How low can the lattice energy of rigid-ion ZrSiO₄ be, over all crystal structures?

Ions are modelled as classical hard spheres with central point charges: Zr⁴⁺ of radius 0.75 Å, Si⁴⁺ of radius 0.35 Å and O²⁻ of radius 1.4 Å. Two ions that don't overlap have the energy Z_i Z_j/r, with r in Å, so the unit is e²/(4πε₀ Å), about 14.4 eV. The radii only define a model, which needn't reproduce a real compound. Bound E₀, the infimum of the Ewald energy per formula unit over all periodic arrangements with the composition ZrSiO₄, at any density and with any cell.

Bounds are rounded outwards (lower ones down, upper ones up), and the separate crystals' energies up. Gaps come from the printed bounds, as does the final percentage saved, which is rounded up.

Onsager spreads each charge over its ion's surface. By Newton's theorem no pair energy changes, and the total with the self-energies Z²/(2R) is a nonnegative field energy. So E₀ ≥ −(16/0.75 + 16/0.35 + 16/1.4)/2 ≈ −(21.3333 + 45.7143 + 11.4286)/2 ≥ −39.3. Shells of like sign may overlap, since that only lowers their repulsion. So the cations' shells can grow by δ if the anions' shrink by δ. The best δ solves 16/(0.75 + δ)² + 16/(0.35 + δ)² = 16/(1.4 − δ)², and δ = 0.61 gives E₀ ≥ −(16/1.36 + 16/0.96 + 16/0.79)/2 ≈ −(11.7647 + 16.6667 + 20.2532)/2 ≥ −24.35.

The contact distances are Zr–Zr 1.5, Zr–Si 1.1, Zr–O 2.15, Si–Si 0.7, Si–O 1.75, O–O 2.8, and the radius ratios are 0.54 and 0.25. Each structure type (or its antitype) below has its free parameters tuned within a range and is shrunk until ions touch. Only the nearest shells are listed.
type | O around Zr | O around Si | touching, to 0.5% | volume (Å³) | E, at most
zircon (c/a = 0.92) | 4 at 2.16, 4 at 2.58 | 4 at 1.75, 4 at 3.38 | Zr–O, Si–O, O–O | 78.1 | −18.772
TlAlF₄ (c/a = 1.71) | 8 at 3.13, 8 at 3.92 | 6 at 1.98, 16 at 4.43 | O–O | 106 | −15.962
The first is I4₁/amd (origin choice 1) with a = 6.967 and c/a = 0.924, Zr at (0, 0, 0), Si at (0, 0, 1/2), O at (0, 0.201, 0.337). Separate crystals, ZrO₂ (rutile type, −8.927) + SiO₂ (ideal cristobalite type, −10.179), give −19.106, which is lower.
The zircon type lies 5.578 above the better smearing bound. No shells overlap in it, so all of that is field energy.

More generally, replace each pair energy by a smooth h_ij(r) that is no larger beyond contact. If the matrix of Fourier transforms ĥ_ij(k) is positive semidefinite, the sum of h over all pairs and self-pairs is a sum of squares over k, so E₀ ≥ −[h_ZrZr(0) + h_SiSi(0) + 4h_OO(0)]/2. A semidefinite program takes h_ij as a Gaussian-smoothed pair energy plus a polynomial in r² times a Gaussian, and interval arithmetic verifies it. Its dual is the relaxed optimum, a set of neighbour shells (uncertified, and counted only above 0.02 neighbours) that no crystal need have. Gaps are relative to the best lattice energy found.
method | O touching Zr | O touching Si | h_ZrZr(0), h_SiSi(0), h_OO(0) | lower bound | gap | seconds (per Gaussian width)
ionic radii | – | – | 21.333, 45.714, 2.857 | −39.3 | 106% | –
shifted radii | – | – | 11.765, 16.667, 5.063 | −24.35 | 27% | –
degree 3 | 5.92 | 6.65 | 8.985, 11.588, 5.164 | −20.62 | 7.9% | 0.99
degree 7 | 5.62 | 5.94 | 8.996, 11.591, 4.883 | −20.060 | 5.0% | 1.0
degree 15 | 5.6 | 5.85 | 9.0003, 11.6003, 4.8599 | −20.021 | 4.8% | 2.9
degree 23 | 5.59 | 5.85 | 9.001, 11.601, 4.859 | −20.019 | 4.8% | 4.2
So −20.019 ≤ E₀ ≤ −19.106.

nearest shells | relaxed optimum | zircon type
Zr around Zr | 7.21 at 3.92, 2.08 at 4.76 | 4 at 3.84, 8 at 5.89
Si around Zr | 3.4 at 3.55, 8.11 at 5.68 | 2 at 3.22, 4 at 3.84
O around Zr | 5.59 at 2.15, 16.4 at 4.00 | 4 at 2.16, 4 at 2.58
Si around Si | 7.42 at 3.18, 3.99 at 3.85 | 4 at 3.84, 8 at 5.89
O around Si | 5.85 at 1.75, 22.7 at 3.60 | 4 at 1.75, 4 at 3.38
O around O | 12.4 at 2.80, 12.7 at 4.27 | 2 at 2.80–2.81, 2 at 2.89
Without the hard cores between like charges, the bound falls to −21.81, and the optimum has O–O pairs at 2.08.

So forming ZrSiO₄ from the separate crystals above can save at most 4.8% of their lattice energy.